# Decoupling the two spins with squares of Cholesky vectors: two Si–H σ bonds of trisilane

Trisilane (H₈Si₃, SMILES [SiH3][SiH2][SiH3], with its heavy atoms numbered from the left). Bond lengths in Å: Si2–H7, Si2–H8 1.47. We keep 4 electrons in 4 localized RHF/6-31G orbitals, and freeze the other 46. Filled in the mean field: 1 = σ(Si2–H7), 2 = σ(Si2–H8). Empty: 3 = σ*(Si2–H7), 4 = σ*(Si2–H8). The exchange integrals (pq|pq) listed below are rounded up, to keep the repulsion positive.

H = Σ h_pq E_pq + ½ Σ (pq|rs) (E_pq E_rs − δ_qr E_ps), where E_pq = a†_p↑ a_q↑ + a†_p↓ a_q↓. It is defined by these rounded integrals, in units of 5 millihartree, with h_pq = h_qp and (pq|rs) = (qp|rs) = (rs|pq). Any others are zero.
h11 = −331, h22 = −331, h33 = −205, h44 = −205, h12 = −18, h13 = 2, h14 = −11, h23 = −11, h24 = 2, h34 = −8
(11|11) = 111, (11|22) = 56, (11|33) = 99, (11|44) = 60, (22|22) = 111, (22|33) = 60, (22|44) = 99, (33|33) = 97, (33|44) = 63, (44|44) = 97
(12|12) = 2, (13|13) = 26, (14|14) = 4, (23|23) = 4, (24|24) = 26, (34|34) = 4
(11|12) = 2, (11|13) = −18, (11|14) = 1, (11|23) = 6, (11|24) = 9, (11|34) = 4, (22|12) = 2, (22|13) = 9, (22|14) = 6, (22|23) = 1, (22|24) = −18, (22|34) = 4, (33|12) = 1, (33|13) = −16, (33|23) = 4, (33|24) = 9, (33|34) = 3, (44|12) = 1, (44|13) = 9, (44|14) = 4, (44|24) = −16, (44|34) = 3
(12|13) = 1, (12|14) = 2, (12|23) = 2, (12|24) = 1, (12|34) = 2, (13|14) = 1, (13|23) = −1, (13|24) = 2, (13|34) = −1, (14|23) = 2, (14|24) = −1, (14|34) = 3, (23|24) = 1, (23|34) = 3, (24|34) = −1

Proved bounds are rounded outwards, and the gaps between them come from the printed numbers. Means, estimates and other approximate numbers below are rounded one at a time, so a list of them can miss its exact total in the last digit, and one that shows as zero may just be small. The bounds and gains that are used to compare choices come from unrounded coefficients, so a proof with rounded ones can differ from them. Choices that are combined are tuned again together, so their gains do not simply add.

The aim is to bound the lowest energy E of 4 electrons from below. Every level has a state with two electrons of each spin. One spin then has 6 states, against 36 for both together. So the plan is to pay for the repulsion between opposite spins with squares, and to solve what is left for each spin exactly.

## A trial state

H is small enough to diagonalize numerically, so we use the ground state and its energy to choose a short trial state, allowing up to seven configurations and 26 determinants in all. For an upper bound, mix these configurations, where |↑↓20⟩ means a†_1↑ a†_2↓ a†_3↑ a†_3↓ acting on the vacuum, and so on:
φ1 = |2200⟩
φ2 = |2002⟩ + |0220⟩
φ3 = |↑↓↑↓⟩ − |↑↓↓↑⟩ − |↓↑↑↓⟩ + |↓↑↓↑⟩
φ4 = |↑↓20⟩ − |↓↑20⟩ + |↑↓02⟩ − |↓↑02⟩
φ5 = |2020⟩ + |0202⟩
The determinant |2200⟩ has the energy −2·331 − 2·331 + 111 + 111 + 4·56 − 2·2 = −882. By the Slater–Condon rules, the lower triangle of ⟨φi|H + 882|φj⟩ is
φ1: 0
φ2: 52, 500
φ3: −8, 8, 892
φ4: 4, −52, 16, 1028
φ5: 8, 12, 8, −52, 724
Take ψ = 100 φ1 − 10 φ2 + φ3 − φ4 − φ5. Then ⟨ψ|H + 882|ψ⟩ = −56468 and ⟨ψ|ψ⟩ = 10210, so E ≤ −882 − 56468/10210 ≤ −887.53.

## The repulsion between the spins

For one spin, let δn1 be the occupation of orbital 1 less its value in φ1, let T12 = a†_1 a_2 + a†_2 a_1, and so on, and let X_pq be δn_p for p = q and T_pq for p < q. Then
H = −334 + H↑ + H↓ + C, with C = Σ (pq|rs) X_pq↑ X_rs↓.
Here H↑ has all the terms that act only on up electrons, along with the mean field of the down electrons in φ1, and likewise H↓. Eliminate δn4, since the δn add up to zero, and factorize C by Cholesky's method, each time taking the largest remaining diagonal element among the T that excite φ1. With the vectors rounded, and their weights lowered to keep the rest positive,
C = 25.8 L1↑ L1↓ + 25.6 L2↑ L2↓ + 3.8 L3↑ L3↓ + 2.8 L4↑ L4↓ + C′
L1 = T13 − 1.04 δn1 − 0.96 δn3 + 0.04 T12 + 0.04 T14 − 0.04 T23 + 0.08 T24 − 0.04 T34
L2 = T24 + 1.05 δn1 − 0.08 δn2 + 1.04 δn3 + 0.04 T12 − 0.04 T14 + 0.04 T23 − 0.04 T34
L3 = T14 − 0.22 δn1 + 0.49 δn2 − 0.5 δn3 + 0.51 T12 − 0.01 T13 + 0.53 T23 − 0.01 T24 + 0.77 T34
L4 = T23 + 1.51 δn1 + 0.03 δn2 + 1.04 δn3 + 0.34 T12 + 0.02 T13 + 0.02 T14 + 0.03 T24 + 0.51 T34
Exact elimination shows that the matrix of C′ is positive too, so C′ is a sum of more such terms.

## The plain squares

The square (L↑ + L↓)² shows that L↑ L↓ ≥ −½ L↑² − ½ L↓². Using this for every term cancels the repulsion within each spin too, and leaves each spin the one-electron operator
F = −304 − 68.5 δn1 − 68.5 δn2 + 47.5 δn3 + 47.5 δn4 − 11 T12 − 1.5 T13 + 0.5 T14 + 0.5 T23 − 1.5 T24 + 4 T34
Its lowest eigenvalue, rounded down and checked in exact arithmetic, gives Onsager's bound, E ≥ −334 − 2·304.05 = −942.1, which is about 54.57 below the upper bound. In φ1, each T_ia from a filled to an empty orbital has ⟨T_ia²⟩ = 1, so these squares have the mean Σ (ia|ia) = 26 + 4 + 4 + 26 = 60.

## Squares that nearly vanish

Let A be the anti-Hermitian partner of L, with a†_i a_a − a†_a a_i in place of each such T_ia, and no other terms. Then L + A annihilates φ1. For any w > 0 and any y,
w |L↑ + y A↑ + L↓/4w|² = ½ L↑ L↓ + w |L↑ + y A↑|² + L↓²/16w,
where |B|² = B†B, and the same square with the spins exchanged pays for the other half. The plain square has w = ¼ and y = 0. With y near 1, a larger w lowers φ1 less, but lowers the state that L excites more. Suppose that L has the weight K, and that the state excited by its first T lies Δ above φ1 in F. If nothing else mattered, the best values would be w = √(Δ² + K²)/4K and y = Δ/√(Δ² + K²), and would raise the bound by K + Δ − √(Δ² + K²).

That estimate takes each vector alone, and ignores all other states and terms. The last column is what each really adds to those above it, with every w and y tuned (computed, not proved).

| vector | K | Δ | estimated w | estimated gain | computed gain |
| --- | --- | --- | --- | --- | --- |
| L1 | 25.8 | 116 | 1.2 | 22.97 | 22.74 |
| L2 | 25.6 | 116 | 1.2 | 22.81 | 21.96 |
| L3 | 3.8 | 116 | 7.6 | 3.74 | 4.47 |
| L4 | 2.8 | 116 | 10.4 | 2.77 | 2.12 |

Treat L1, L2, L3 and L4, and keep the plain squares for the rest. Each spin is then left with the matrix F − Σ K (w |L + y A|² + L²/16w − ½ L²). Rounding can spoil the best w and y, so for a proof we tune them three times, with different safety margins, and keep the best rounded set.
Tuning gives (w, y) = (0.95, 0.97) for L1, (w, y) = (0.93, 0.98) for L2, (w, y) = (1.06, 1.07) for L3 and (w, y) = (1.03, 0.95) for L4. With one spin's occupations written in a row, the diagonal elements of its matrix are then about
1100: −278.3, 1010: −235.6, 0110: −264.1, 1001: −263.0, 0101: −237.2, 0011: −270.9
Its lowest eigenvector has a weight of about 0.93 on the mean field, and its lowest eigenvalue is at least −278.41. So E ≥ −334 − 2·278.41 = −890.82.

The lower bound is at most 3.29 below the upper bound. Evaluating each nonnegative part in ψ shows where that slack lies.

| part | slack |
| --- | --- |
| the squares for L1 | 0.29 |
| the squares for L2 | 0.34 |
| the squares for L3 | 0.61 |
| the squares for L4 | 0.36 |
| the plain squares for the rest of C | 0.91 |
| each spin's matrix, above its lowest eigenvalue | 0.79 |
| rounding of the total and of the rows above | −0.01 |

We also tried measuring each X in the squares from a new centre, found by a numerical search. A proof with the new centres raises the bound by only about 0.40, so keep the simpler one.

## Result

So −890.82 ≤ E ≤ −887.53 is proved for this Hamiltonian. The window is 3.29 wide (about 16 millihartree), against the 5.53 by which the upper bound lies below the mean-field determinant. Diagonalizing in floating point gives E ≈ −887.64, which isn't part of the proof.

# The same method for two Si–H σ bonds of trisilane with its Si2–H7 and Si2–H8 bonds stretched to 2.10 Å

Trisilane (H₈Si₃, SMILES [SiH3][SiH2][SiH3], with its heavy atoms numbered from the left), with its Si2–H7 and Si2–H8 bonds stretched from 1.47 to 2.10 Å. We keep 4 electrons in 4 localized RHF/6-31G orbitals, and freeze the other 46. Filled in the mean field: 1 = σ(Si2–H7), 2 = σ(Si2–H8). Empty: 3 = σ*(Si2–H7), 4 = σ*(Si2–H8). The exchange integrals (pq|pq) listed below are rounded up, to keep the repulsion positive.

H = Σ h_pq E_pq + ½ Σ (pq|rs) (E_pq E_rs − δ_qr E_ps), where E_pq = a†_p↑ a_q↑ + a†_p↓ a_q↓. It is defined by these rounded integrals, in units of 5 millihartree, with h_pq = h_qp and (pq|rs) = (qp|rs) = (rs|pq). Any others are zero.
h11 = −258, h22 = −258, h33 = −202, h44 = −202, h12 = −9, h13 = −3, h14 = −6, h23 = −6, h24 = −3, h34 = −8
(11|11) = 88, (11|22) = 44, (11|33) = 83, (11|44) = 48, (22|22) = 88, (22|33) = 48, (22|44) = 83, (33|33) = 85, (33|44) = 54, (44|44) = 85
(12|12) = 2, (13|13) = 26, (14|14) = 3, (23|23) = 3, (24|24) = 26, (34|34) = 3
(11|12) = 1, (11|13) = −14, (11|14) = −1, (11|23) = 4, (11|24) = 9, (11|34) = 2, (22|12) = 1, (22|13) = 9, (22|14) = 4, (22|23) = −1, (22|24) = −14, (22|34) = 2, (33|12) = 1, (33|13) = −10, (33|14) = −1, (33|23) = 3, (33|24) = 11, (33|34) = 1, (44|12) = 1, (44|13) = 11, (44|14) = 3, (44|23) = −1, (44|24) = −10, (44|34) = 1
(12|13) = 2, (12|14) = 1, (12|23) = 1, (12|24) = 2, (12|34) = 1, (13|14) = 2, (13|23) = −1, (13|24) = 4, (13|34) = −1, (14|23) = 1, (14|24) = −1, (14|34) = 2, (23|24) = 2, (23|34) = 2, (24|34) = −1

The aim is to bound the lowest energy E of 4 electrons from below. Every level has a state with two electrons of each spin. One spin then has 6 states, against 36 for both together.

## A trial state

H is small enough to diagonalize numerically, so we use the ground state and its energy to choose a short trial state, allowing up to seven configurations and 26 determinants in all. For an upper bound, mix these configurations, where |02↑↓⟩ means a†_2↑ a†_2↓ a†_3↑ a†_4↓ acting on the vacuum, and so on:
φ1 = |2200⟩
φ2 = |2002⟩ + |0220⟩
φ3 = |0022⟩
φ4 = |20↑↓⟩ − |20↓↑⟩ + |02↑↓⟩ − |02↓↑⟩
φ5 = |↑↑↓↓⟩ + |↑↓↑↓⟩ − 2|↑↓↓↑⟩ − 2|↓↑↑↓⟩ + |↓↑↓↑⟩ + |↓↓↑↑⟩
φ6 = |↑↓20⟩ − |↓↑20⟩ + |↑↓02⟩ − |↓↑02⟩
φ7 = |2↑↓0⟩ − |2↓↑0⟩ + |↑20↓⟩ − |↓20↑⟩
The determinant |2200⟩ has the energy −2·258 − 2·258 + 88 + 88 + 4·44 − 2·2 = −684. By the Slater–Condon rules, the lower triangle of ⟨φi|H + 684|φj⟩ is
φ1: 0
φ2: 52, 246
φ3: 0, 52, 256
φ4: 8, −20, −8, 576
φ5: −24, −36, −24, −60, 1758
φ6: 4, −20, −4, −4, −60, 524
φ7: −4, −12, 0, 104, 36, 72, 296
Take ψ = 100 φ1 − 20 φ2 + 4 φ3 − 2 φ4 + φ5 − φ6 + φ7. Then ⟨ψ|H + 684|ψ⟩ = −119198 and ⟨ψ|ψ⟩ = 10852, so E ≤ −684 − 119198/10852 ≤ −694.98.

## The repulsion between the spins

For one spin, let δn1 be the occupation of orbital 1 less its value in φ1, let T12 = a†_1 a_2 + a†_2 a_1, and so on, and let X_pq be δn_p for p = q and T_pq for p < q. Then
H = −264 + H↑ + H↓ + C, with C = Σ (pq|rs) X_pq↑ X_rs↓.
Eliminate δn4, since the δn add up to zero, and factorize C by Cholesky's method, each time taking the largest remaining diagonal element among the T that excite φ1. With the vectors rounded, and their weights lowered to keep the rest positive,
C = 25.8 L1↑ L1↓ + 25.1 L2↑ L2↓ + 2.7 L3↑ L3↓ + 2.2 L4↑ L4↓ + C′
L1 = T13 − 0.96 δn1 − 0.08 δn2 − 0.81 δn3 + 0.08 T12 + 0.08 T14 − 0.04 T23 + 0.15 T24 − 0.04 T34
L2 = T24 + 0.89 δn1 − 0.15 δn2 + 0.95 δn3 + 0.07 T12 + 0.01 T13 − 0.05 T14 + 0.08 T23 − 0.03 T34
L3 = T23 + 0.79 δn1 + 0.08 δn2 + 0.45 δn3 + 0.34 T12 + 0.42 T14 + 0.05 T24 + 0.72 T34
L4 = T14 − 0.78 δn1 + 0.39 δn2 − 0.72 δn3 + 0.23 T12 − 0.02 T13 + 0.02 T23 − 0.05 T24 + 0.54 T34
Exact elimination shows that the matrix of C′ is positive too, so C′ is a sum of more such terms.

## The plain squares

The square (L↑ + L↓)² shows that L↑ L↓ ≥ −½ L↑² − ½ L↓². Using this for every term cancels the repulsion within each spin too, and leaves each spin the one-electron operator
F = −239 − 53.5 δn1 − 53.5 δn2 + 1.5 δn3 + 1.5 δn4 − 5 T12 − 2.5 T13 − 1.5 T14 − 1.5 T23 − 2.5 T24 − 3 T34
Its lowest eigenvalue, rounded down and checked in exact arithmetic, gives Onsager's bound, E ≥ −264 − 2·239.3 = −742.6, which is about 47.62 below the upper bound. In φ1, each T_ia from a filled to an empty orbital has ⟨T_ia²⟩ = 1, so these squares have the mean Σ (ia|ia) = 26 + 3 + 3 + 26 = 58.

## Squares that nearly vanish

The last column is what each really adds to those above it, with every w and y tuned (computed, not proved).

| vector | K | Δ | estimated w | estimated gain | computed gain |
| --- | --- | --- | --- | --- | --- |
| L1 | 25.8 | 55 | 0.6 | 20.05 | 19.33 |
| L2 | 25.1 | 55 | 0.6 | 19.64 | 17.92 |
| L3 | 2.7 | 55 | 5.1 | 2.63 | 3.07 |
| L4 | 2.2 | 55 | 6.3 | 2.16 | 1.85 |

Treat L1, L2, L3 and L4, and keep the plain squares for the rest.
Tuning gives (w, y) = (0.5, 0.84) for L1, (w, y) = (0.5, 0.89) for L2, (w, y) = (0.78, 1.19) for L3 and (w, y) = (0.78, 1.05) for L4. With one spin's occupations written in a row, the diagonal elements of its matrix are then about
1100: −217.9, 1010: −199.6, 0110: −209.7, 1001: −212.0, 0101: −198.5, 0011: −217.2
Its lowest eigenvector has a weight of about 0.94 on the mean field, and its lowest eigenvalue is at least −218.24. So E ≥ −264 − 2·218.24 = −700.48.

The lower bound is at most 5.50 below the upper bound.

| part | slack |
| --- | --- |
| the squares for L1 | 0.60 |
| the squares for L2 | 0.51 |
| the squares for L3 | 0.81 |
| the squares for L4 | 0.47 |
| the plain squares for the rest of C | 1.63 |
| each spin's matrix, above its lowest eigenvalue | 1.46 |
| rounding of the total and of the rows above | 0.02 |

We also tried measuring each X in the squares from a new centre, found by a numerical search. A proof with the new centres raises the bound by only about 0.82, so keep the simpler one.

## Result

So −700.48 ≤ E ≤ −694.98 is proved for this Hamiltonian. The window is 5.50 wide (about 28 millihartree), against the 10.98 by which the upper bound lies below the mean-field determinant. Diagonalizing in floating point gives E ≈ −695.13, which isn't part of the proof.

# The same method for two Si–H σ bonds of trisilane with its Si2–H7 and Si2–H8 bonds stretched to 3.10 Å

Trisilane (H₈Si₃, SMILES [SiH3][SiH2][SiH3], with its heavy atoms numbered from the left), with its Si2–H7 and Si2–H8 bonds stretched from 1.47 to 3.10 Å. We keep 4 electrons in 4 localized RHF/6-31G orbitals, and freeze the other 46. Filled in the mean field: 1 = σ(Si2–H7), 2 = σ(Si2–H8). Empty: 3 = σ*(Si2–H7), 4 = σ*(Si2–H8). The exchange integrals (pq|pq) listed below are rounded up, to keep the repulsion positive.

H = Σ h_pq E_pq + ½ Σ (pq|rs) (E_pq E_rs − δ_qr E_ps), where E_pq = a†_p↑ a_q↑ + a†_p↓ a_q↓. It is defined by these rounded integrals, in units of 5 millihartree, with h_pq = h_qp and (pq|rs) = (qp|rs) = (rs|pq). Any others are zero.
h11 = −200, h22 = −200, h33 = −181, h44 = −181, h12 = −4, h13 = −3, h14 = −3, h23 = −3, h24 = −3, h34 = −3
(11|11) = 70, (11|22) = 34, (11|33) = 68, (11|44) = 39, (22|22) = 70, (22|33) = 39, (22|44) = 68, (33|33) = 71, (33|44) = 46, (44|44) = 71
(12|12) = 2, (13|13) = 27, (14|14) = 3, (23|23) = 3, (24|24) = 27, (34|34) = 3
(11|13) = −13, (11|14) = −3, (11|23) = 5, (11|24) = 9, (11|34) = 2, (22|13) = 9, (22|14) = 5, (22|23) = −3, (22|24) = −13, (22|34) = 2, (33|12) = 1, (33|13) = −7, (33|14) = −2, (33|23) = 4, (33|24) = 12, (44|12) = 1, (44|13) = 12, (44|14) = 4, (44|23) = −2, (44|24) = −7
(12|13) = 4, (12|14) = 1, (12|23) = 1, (12|24) = 4, (13|14) = 3, (13|23) = −2, (13|24) = 5, (13|34) = −3, (14|24) = −2, (14|34) = 1, (23|24) = 3, (23|34) = 1, (24|34) = −3

The aim is to bound the lowest energy E of 4 electrons from below. Every level has a state with two electrons of each spin. One spin then has 6 states, against 36 for both together.

## A trial state

H is small enough to diagonalize numerically, so we use the ground state and its energy to choose a short trial state, allowing up to seven configurations and 26 determinants in all. For an upper bound, mix these configurations, where |↑20↓⟩ means a†_1↑ a†_2↑ a†_2↓ a†_4↓ acting on the vacuum, and so on:
φ1 = |2200⟩
φ2 = |2002⟩ + |0220⟩
φ3 = |0022⟩
φ4 = |2↑↓0⟩ − |2↓↑0⟩ + |↑20↓⟩ − |↓20↑⟩
φ5 = |↑02↓⟩ − |↓02↑⟩ + |0↑↓2⟩ − |0↓↑2⟩
φ6 = |20↑↓⟩ − |20↓↑⟩ + |02↑↓⟩ − |02↓↑⟩
φ7 = |↑↓20⟩ − |↓↑20⟩ + |↑↓02⟩ − |↓↑02⟩
The determinant |2200⟩ has the energy −2·200 − 2·200 + 70 + 70 + 4·34 − 2·2 = −528. By the Slater–Condon rules, the lower triangle of ⟨φi|H + 528|φj⟩ is
φ1: 0
φ2: 54, 114
φ3: 0, 54, 124
φ4: 0, −28, 0, 136
φ5: 0, 28, 0, −8, 384
φ6: 12, −8, −12, 104, 48, 284
φ7: 8, 0, −8, 60, 116, −20, 240
Take ψ = 50 φ1 − 20 φ2 + 7 φ3 − φ4 + 2 φ5 − 2 φ6 − 2 φ7. Then ⟨ψ|H + 528|ψ⟩ = −75900 and ⟨ψ|ψ⟩ = 3401, so E ≤ −528 − 75900/3401 ≤ −550.31.

## The repulsion between the spins

For one spin, let δn1 be the occupation of orbital 1 less its value in φ1, let T12 = a†_1 a_2 + a†_2 a_1, and so on, and let X_pq be δn_p for p = q and T_pq for p < q. Then
H = −208 + H↑ + H↓ + C, with C = Σ (pq|rs) X_pq↑ X_rs↓.
Eliminate δn4, since the δn add up to zero, and factorize C by Cholesky's method, each time taking the largest remaining diagonal element among the T that excite φ1. With the vectors rounded, and their weights lowered to keep the rest positive,
C = 26.8 L1↑ L1↓ + 25.7 L2↑ L2↓ + 2.4 L3↑ L3↓ + 2.2 L4↑ L4↓ + C′
L1 = T13 − 0.93 δn1 − 0.11 δn2 − 0.7 δn3 + 0.15 T12 + 0.11 T14 − 0.07 T23 + 0.19 T24 − 0.11 T34
L2 = T24 + 0.8 δn1 − 0.21 δn2 + 0.87 δn3 + 0.12 T12 − 0.1 T14 + 0.13 T23 − 0.09 T34
L3 = T23 + 1.06 δn1 − 0.21 δn2 + 0.73 δn3 + 0.36 T12 − 0.05 T13 + 0.22 T14 + 0.01 T24 + 0.45 T34
L4 = T14 − 1.2 δn1 + 0.39 δn2 − 0.91 δn3 + 0.29 T12 + 0.03 T13 + 0.01 T23 + 0.37 T34
Exact elimination shows that the matrix of C′ is positive too, so C′ is a sum of more such terms.

## The plain squares

The square (L↑ + L↓)² shows that L↑ L↓ ≥ −½ L↑² − ½ L↓². Using this for every term cancels the repulsion within each spin too, and leaves each spin the one-electron operator
F = −190 − 43 δn1 − 43 δn2 − 19 δn3 − 19 δn4 − 2 T12 − 2 T13 − 2 T24 + 2 T34
Its lowest eigenvalue, rounded down and checked in exact arithmetic, gives Onsager's bound, E ≥ −208 − 2·190.35 = −588.7, which is about 38.39 below the upper bound. In φ1, each T_ia from a filled to an empty orbital has ⟨T_ia²⟩ = 1, so these squares have the mean Σ (ia|ia) = 27 + 3 + 3 + 27 = 60.

## Squares that nearly vanish

The last column is what each really adds to those above it, with every w and y tuned (computed, not proved).

| vector | K | Δ | estimated w | estimated gain | computed gain |
| --- | --- | --- | --- | --- | --- |
| L1 | 26.8 | 24 | 0.3 | 14.82 | 14.39 |
| L2 | 25.7 | 24 | 0.3 | 14.54 | 12.30 |
| L3 | 2.4 | 24 | 2.5 | 2.28 | 0.67 |
| L4 | 2.2 | 24 | 2.7 | 2.10 | 0.46 |

Treat L1, L2, L3 and L4, and keep the plain squares for the rest.
Tuning gives (w, y) = (0.3, 0.61) for L1, (w, y) = (0.3, 0.62) for L2, (w, y) = (0.37, 0.73) for L3 and (w, y) = (0.37, 0.67) for L4. With one spin's occupations written in a row, the diagonal elements of its matrix are then about
1100: −175.1, 1010: −167.9, 0110: −172.5, 1001: −172.7, 0101: −167.7, 0011: −172.3
Its lowest eigenvector has a weight of about 0.44 on the mean field, and its lowest eigenvalue is at least −176.45. So E ≥ −208 − 2·176.45 = −560.9.

The lower bound is at most 10.59 below the upper bound.

| part | slack |
| --- | --- |
| the squares for L1 | 1.23 |
| the squares for L2 | 0.96 |
| the squares for L3 | 1.11 |
| the squares for L4 | 0.99 |
| the plain squares for the rest of C | 2.52 |
| each spin's matrix, above its lowest eigenvalue | 3.77 |
| rounding of the total and of the rows above | 0.01 |

## Recentring

Each spin can now move away from the mean field without paying for the repulsion between the two spins' displacements. To make it pay, measure each X from a new centre x. Then
C = Σ (pq|rs) [(X↑ − x)_pq (X↓ − x)_rs + x_pq (X↑ + X↓ − x)_rs].
Treat the first term as before, with the same A, and give each spin its own linear term and half of the constant. The best centres are the means of the X in the lowest state, or mixture of states, that results.

In the present eigenvector, the largest means are about 0.68 for T13, 0.70 for T24 and −0.38 for T34. A numerical search leads to the centres −0.15 for δn1, −0.18 for δn2, 0.15 for δn3, 0.18 for δn4, 0.04 for T12, −0.04 for T13, −0.01 for T14, −0.03 for T23, −0.04 for T24 and −0.01 for T34.
Tuning gives (w, y) = (0.35, 0.57) for L1, (w, y) = (0.33, 0.63) for L2, (w, y) = (0.34, 0.83) for L3 and (w, y) = (0.35, 0.81) for L4. With one spin's occupations written in a row, the diagonal elements of its matrix are then about
1100: −174.6, 1010: −167.0, 0110: −172.2, 1001: −172.8, 0101: −167.1, 0011: −173.1
Its lowest eigenvector has a weight of about 0.82 on the mean field, and its lowest eigenvalue is at least −174.88. So E ≥ −208 − 2·174.88 = −557.76.

The lower bound is at most 7.45 below the upper bound.

| part | slack |
| --- | --- |
| the squares for L1 | 1.11 |
| the squares for L2 | 0.68 |
| the squares for L3 | 1.11 |
| the squares for L4 | 0.94 |
| the plain squares for the rest of C | 2.26 |
| each spin's matrix, above its lowest eigenvalue | 1.34 |
| rounding of the total and of the rows above | 0.01 |

## Result

So −557.76 ≤ E ≤ −550.31 is proved for this Hamiltonian. The window is 7.45 wide (about 37 millihartree), against the 22.31 by which the upper bound lies below the mean-field determinant. Diagonalizing in floating point gives E ≈ −550.63, which isn't part of the proof.

# The same method for one N–F σ bond and three lone pairs of fluoramine

Fluoramine (FH₂N, SMILES NF). Its heavy atoms lie in the xy plane. Bond lengths in Å: N–F 1.40. We keep 8 electrons in 5 delocalized RHF/cc-pVDZ orbitals, named by their main parts, and freeze the other 10. Filled in the mean field: 1 = σ(N–F), 2 = p(F) + sp(N), 3 = pz(F), 4 = p(F) − sp(N). Empty: 5 = σ*(N–F). The exchange integrals (pq|pq) listed below are rounded up, to keep the repulsion positive.

H = Σ h_pq E_pq + ½ Σ (pq|rs) (E_pq E_rs − δ_qr E_ps), where E_pq = a†_p↑ a_q↑ + a†_p↓ a_q↓. It is defined by these rounded integrals, in millihartree, with h_pq = h_qp and (pq|rs) = (qp|rs) = (rs|pq). Any others are zero.
h11 = −5382, h22 = −4838, h33 = −5126, h44 = −3872, h55 = −4196, h12 = 120, h14 = −284, h15 = 600, h24 = −617, h25 = −213, h45 = 342
(11|11) = 812, (11|22) = 644, (11|33) = 680, (11|44) = 537, (11|55) = 708, (22|22) = 702, (22|33) = 709, (22|44) = 502, (22|55) = 579, (33|33) = 903, (33|44) = 451, (33|55) = 582, (44|44) = 617, (44|55) = 568, (55|55) = 709
(12|12) = 52, (13|13) = 45, (14|14) = 44, (15|15) = 198, (23|23) = 36, (24|24) = 163, (25|25) = 35, (34|34) = 14, (35|35) = 25, (45|45) = 51
(11|12) = −20, (11|14) = 47, (11|15) = −73, (11|24) = 73, (11|25) = 37, (11|45) = −71, (22|12) = −31, (22|14) = 47, (22|15) = −131, (22|24) = 149, (22|25) = 44, (22|45) = −48, (33|12) = −34, (33|14) = 81, (33|15) = −201, (33|24) = 199, (33|25) = 50, (33|45) = −75, (44|12) = 27, (44|14) = −28, (44|15) = 38, (44|24) = −65, (44|25) = −8, (44|45) = −1, (55|12) = −15, (55|14) = 17, (55|15) = 5, (55|24) = 8, (55|25) = 13, (55|45) = −26
(12|14) = −7, (12|15) = 27, (12|24) = −19, (12|25) = −21, (12|45) = −18, (13|23) = −6, (13|34) = 11, (13|35) = −29, (14|15) = −65, (14|24) = 61, (14|25) = −7, (14|45) = −11, (15|24) = −131, (15|25) = −28, (15|45) = 36, (23|34) = 17, (23|35) = 5, (24|25) = 25, (24|45) = −43, (25|45) = −15, (34|35) = −7

The aim is to bound the lowest energy E of 8 electrons from below. Every level has a state with four electrons of each spin. One spin then has 5 states, against 25 for both together.

## A trial state

H is small enough to diagonalize numerically, so we use the ground state and its energy to choose a short trial state, allowing up to seven configurations and 26 determinants in all. For an upper bound, mix these configurations, where |↑22↓2⟩ means a†_1↑ a†_2↑ a†_2↓ a†_3↑ a†_3↓ a†_4↓ a†_5↑ a†_5↓ acting on the vacuum, and so on:
φ1 = |22220⟩
φ2 = |02222⟩
φ3 = |22202⟩
φ4 = |↑22↓2⟩ − |↓22↑2⟩
φ5 = |↑↓222⟩ − |↓↑222⟩
φ6 = |20222⟩
φ7 = |↑222↓⟩ − |↓222↑⟩
The determinant |22220⟩ has the energy −2·5382 − 2·4838 − 2·5126 − 2·3872 + 812 + 702 + 903 + 617 + 4·644 + 4·680 + 4·537 + 4·709 + 4·502 + 4·451 − 2·52 − 2·45 − 2·44 − 2·36 − 2·163 − 2·14 = −22018. By the Slater–Condon rules, the lower triangle of ⟨φi|H + 22018|φj⟩ is
φ1: 0
φ2: 198, 1801
φ3: 51, 44, 886
φ4: −72, −100, 50, 2420
φ5: 56, 36, −122, 68, 2936
φ6: 35, 52, 163, 38, 58, 1257
φ7: 0, 156, 22, −220, 102, 42, 2092
Take ψ = 100 φ1 − 11 φ2 − 5 φ3 + 3 φ4 − 2 φ5 − 2 φ6 + φ7. Then ⟨ψ|H + 22018|ψ⟩ = −277209 and ⟨ψ|ψ⟩ = 10178, so E ≤ −22018 − 277209/10178 ≤ −22045.2.

## The repulsion between the spins

For one spin, let δn1 be the occupation of orbital 1 less its value in φ1, let T12 = a†_1 a_2 + a†_2 a_1, and so on, and let X_pq be δn_p for p = q and T_pq for p < q. Then
H = −10080 + H↑ + H↓ + C, with C = Σ (pq|rs) X_pq↑ X_rs↓.
Eliminate δn5, since the δn add up to zero, and factorize C by Cholesky's method, each time taking the largest remaining diagonal element among the T that excite φ1. With the vectors rounded, and their weights lowered to keep the rest positive,
C = 196 L1↑ L1↓ + 44 L2↑ L2↓ + 28 L3↑ L3↓ + 24 L4↑ L4↓ + C′
L1 = T15 − 0.39 δn1 − 0.69 δn2 − 1.04 δn3 + 0.17 δn4 + 0.14 T12 − 0.33 T14 − 0.66 T24 − 0.14 T25 + 0.18 T45
L2 = T45 − 0.7 δn1 + 0.05 δn2 − 0.28 δn3 + 0.43 δn4 − 0.51 T12 + 0.01 T14 + 0.02 T15 − 0.44 T24 − 0.23 T25
L3 = T25 + 0.22 δn1 + 0.44 δn2 + 0.2 δn3 − 0.42 δn4 − 0.77 T12 − 0.55 T14 − 0.01 T15 + 0.08 T24
L4 = T35 − 1.16 T13 + 0.2 T23 − 0.28 T34
Exact elimination shows that the matrix of C′ is positive too, so C′ is a sum of more such terms.

## The plain squares

The square (L↑ + L↓)² shows that L↑ L↓ ≥ −½ L↑² − ½ L↓². Using this for every term cancels the repulsion within each spin too, and leaves each spin the one-electron operator
F = −6123.5 − 611.5 δn1 − 218 δn2 − 151.5 δn3 − 102.5 δn4 + 169 δn5 + 16 T12 − 13.5 T14 − 69.5 T15 + 55.5 T24 + 10 T25 − 11 T45
Its lowest eigenvalue, rounded down and checked in exact arithmetic, gives Onsager's bound, E ≥ −10080 − 2·6130.1 = −22340.2, which is about 295.0 below the upper bound. In φ1, each T_ia from a filled to an empty orbital has ⟨T_ia²⟩ = 1, so these squares have the mean Σ (ia|ia) = 198 + 35 + 25 + 51 = 309.

## Squares that nearly vanish

The last column is what each really adds to those above it, with every w and y tuned (computed, not proved).

| vector | K | Δ | estimated w | estimated gain | computed gain |
| --- | --- | --- | --- | --- | --- |
| L1 | 196 | 780.5 | 1.0 | 171.8 | 172.9 |
| L2 | 44 | 271.5 | 1.6 | 40.5 | 27.0 |
| L3 | 28 | 387 | 3.5 | 27.0 | 27.4 |
| L4 | 24 | 320.5 | 3.3 | 23.1 | 29.4 |

Treat L1, L2, L3 and L4, and keep the plain squares for the rest.
Tuning gives (w, y) = (0.66, 1.03) for L1, (w, y) = (0.48, 0.81) for L2, (w, y) = (0.88, 1.02) for L3 and (w, y) = (1.16, 1.15) for L4. With one spin's occupations written in a row, the diagonal elements of its matrix are then about
11110: −6002, 11101: −5958, 11011: −6001, 10111: −5896, 01111: −5849
Its lowest eigenvector has a weight of about 0.96 on the mean field, and its lowest eigenvalue is at least −6001.9. So E ≥ −10080 − 2·6001.9 = −22083.8.

The lower bound is at most 38.6 below the upper bound.

| part | slack |
| --- | --- |
| the squares for L1 | 9.0 |
| the squares for L2 | 10.3 |
| the squares for L3 | 4.2 |
| the squares for L4 | 5.0 |
| the plain squares for the rest of C | 7.2 |
| each spin's matrix, above its lowest eigenvalue | 3.0 |
| rounding of the total and of the rows above | −0.1 |

We also tried measuring each X in the squares from a new centre, found by a numerical search. A proof with the new centres raises the bound by only about 4.8, so keep the simpler one.

## Result

So −22083.8 ≤ E ≤ −22045.2 is proved for this Hamiltonian. The window is 38.6 millihartree wide, against the 27.2 by which the upper bound lies below the mean-field determinant. Diagonalizing in floating point gives E ≈ −22045.9, which isn't part of the proof.